Exactly solvable pieces for the mixed-spin (1, 1/2) Heisenberg model on a modulated dice lattice, J = (1, 1/4)

Spins 1 (A sites) and 1/2 (B and C sites) sit on an infinite dice lattice with a periodic pattern of couplings. Its 2D cell has nine sites (A, B1, B2, C1 to C6), and C1(0,−1) is C1 shifted by (0,−1) cells. Each cell's 18 bonds form two symmetry classes:
class 1, J₁ = 1: A–C1(0,−1), A–C2, A–C3, A–C4(0,−1), A–C5, A–C6 (making six-arm stars)
class 2, J₂ = 1/4: B1–C1, B1–C2, B1–C3, B1–C4, B1–C5(1,0), B1–C6(1,0), B2–C1(−1,0), B2–C2(−1,1), B2–C3, B2–C4, B2–C5, B2–C6(0,1) (making a connected net)
H = Σ J Sᵢ·Sⱼ counts each bond once, with ħ = 1. Bound the ground-state energy per site, e.

Decimal bounds are rounded outwards (lower ones down, upper ones up). Gaps and percentages come from the printed numbers.

Let cₖ be the mean of ⟨S·S⟩ over class k. The classes have 2/3 and 4/3 bonds per site, so e = (2/3)c₁ + (1/3)c₂. An operator inequality on a small piece, averaged over its symmetry copies, constrains c₁ and c₂ in any state. Minimizing e under such constraints gives a lower bound. A piece's sites are numbered as listed, and a sum of spins shares its letter with its quantum number.

Single bonds allow −1 ≤ c₁ ≤ 1/2 for spins 1/2 and 1 and −3/4 ≤ c₂ ≤ 1/4 for spins 1/2 and 1/2, so e ≥ −11/12, with the optimum c = (−1, −3/4).

Stars.
(a) On the six-arm star {A, C2, C3, C5, C6, C1(0,−1), C4(0,−1)}, K = S₂+…+S₇ and T = S₁+K give S₁·K = (1/2)T(T+1) − (1/2)K(K+1) − 1, with minimum −4 at (K, T) = (3, 2) (next −3 at (2, 1), then −2 at (1, 0)). Its six bonds of class 1 give 6c₁ ≥ −4, which the last optimum's −6 violates.
(b) On the six-arm star {B1, C1, C2, C3, C4, C5(1,0), C6(1,0)}, K = S₂+…+S₇ and T = S₁+K give S₁·K = (1/2)T(T+1) − (1/2)K(K+1) − 3/8, with minimum −2 at (K, T) = (3, 5/2) (next −3/2 at (2, 3/2), then −1 at (1, 1/2)). Its six bonds of class 2 give 6c₂ ≥ −2, which the last optimum's −9/2 violates.
By (a) and (b), e = (1/9)(6c₁) + (1/18)(6c₂) ≥ −4/9 − 1/9 = −5/9, now at c = (−2/3, −1/3).

Complete multipartite pieces.
(c) On the square {C2, C3, B1, A} (opposite corners first), K = S₁+S₂, L = S₃+S₄ and T = K+L give K·L = (1/2)T(T+1) − (1/2)L(L+1) − (1/2)K(K+1), with minimum −5/2 at (K, L, T) = (1, 3/2, 1/2) (next −1 at (1, 1/2, 1/2) and (1, 3/2, 3/2)). Its bonds 1–4, 2–4 (class 1) and 1–3, 2–3 (class 2) give 2c₁ + 2c₂ ≥ −5/2, which the last optimum's −2 satisfies.
They gain nothing, as c = (−2/3, −1/3) still satisfies both inequalities kept for these pieces. The other is 4c₂ ≥ −2, from equal weights on the square {B1, B2, C3, C4} (opposite corners first).

Trial states give upper bounds.
Put C1, C2, C3, C4, C5 and C6 down and A, B1 and B2 up in every cell. Then 6 of 6 and 12 of 12 bonds are antiparallel, so c = (−1/2, −1/4) and e ≤ −5/12 < −0.4166.
On each antiparallel bond, with i up and j down, now apply exp(−2iθ SˣᵢSʸⱼ), and write s = sin θ, u = cos θ. These gates commute, and a partner of spin S shortens a site's mean spin by u^(2S). Summing 2S over a site's partners gives m = 6 (A, B1, B2) and 4 (C1, C2, C3, C4, C5, C6). With g = uᵐ⁻¹, a gated bond's ⟨S·S⟩ is multiplied by gᵢgⱼ + s(gᵢ + gⱼ):
  c₁ = −(1/2)u⁸ − (1/2)su³ − (1/2)su⁵
  c₂ = −(1/4)u⁸ − (1/4)su³ − (1/4)su⁵
At s = 0.21, c ≈ (−0.6094, −0.3047) and e ≤ −0.5078.
Or isolate the six-arm star {A, C2, C3, C5, C6, C1(0,−1), C4(0,−1)}, repeated in every cell, and leave the other two spins unpolarized. Rotation-averaged ground states make all other bonds vanish. On {A, C2, C3, C5, C6, C1(0,−1), C4(0,−1)}, the levels are those of (a). So e ≤ (−4)/9 = −4/9 < −0.4444.

Each row keeps the pieces above it, except in the last column. Gaps run from the exact fractions above to the −0.5078 of the gated state, relative to its magnitude.
pieces added | inequalities kept for these pieces (the strongest for each left side) | e ≥ | gap | e ≥ from these and single bonds
single bonds | 4 | −0.9167 | 81% | −0.9167
stars | 4 | −0.5556 | 9.4% | −0.5556
complete multipartite pieces | 2 | −0.5556 | 9.4% | −0.7500
The last column also rests on:
  for complete multipartite pieces, e = (1/3)c₁ + (1/6)(2c₁ + 2c₂) ≥ −1/3 − 5/12 = −3/4
Of the inequalities kept in all rows together, two aren't printed above, as no bound in the table needs them.

So −0.5556 ≤ e ≤ −0.5078. The gated state leaves slack 0.3436 in (a) and 0.1718 in (b). Multiplied by 1/9 and 1/18, that is 80% and 20% of the gap of 0.0478. With e ≤ −0.5078, single bonds and the lettered inequalities force −0.667 ≤ c₁ ≤ −0.595; −0.334 ≤ c₂ ≤ −0.190. Separable pairs have c₁ ≥ −1/2, so there are entangled bonds in class 1.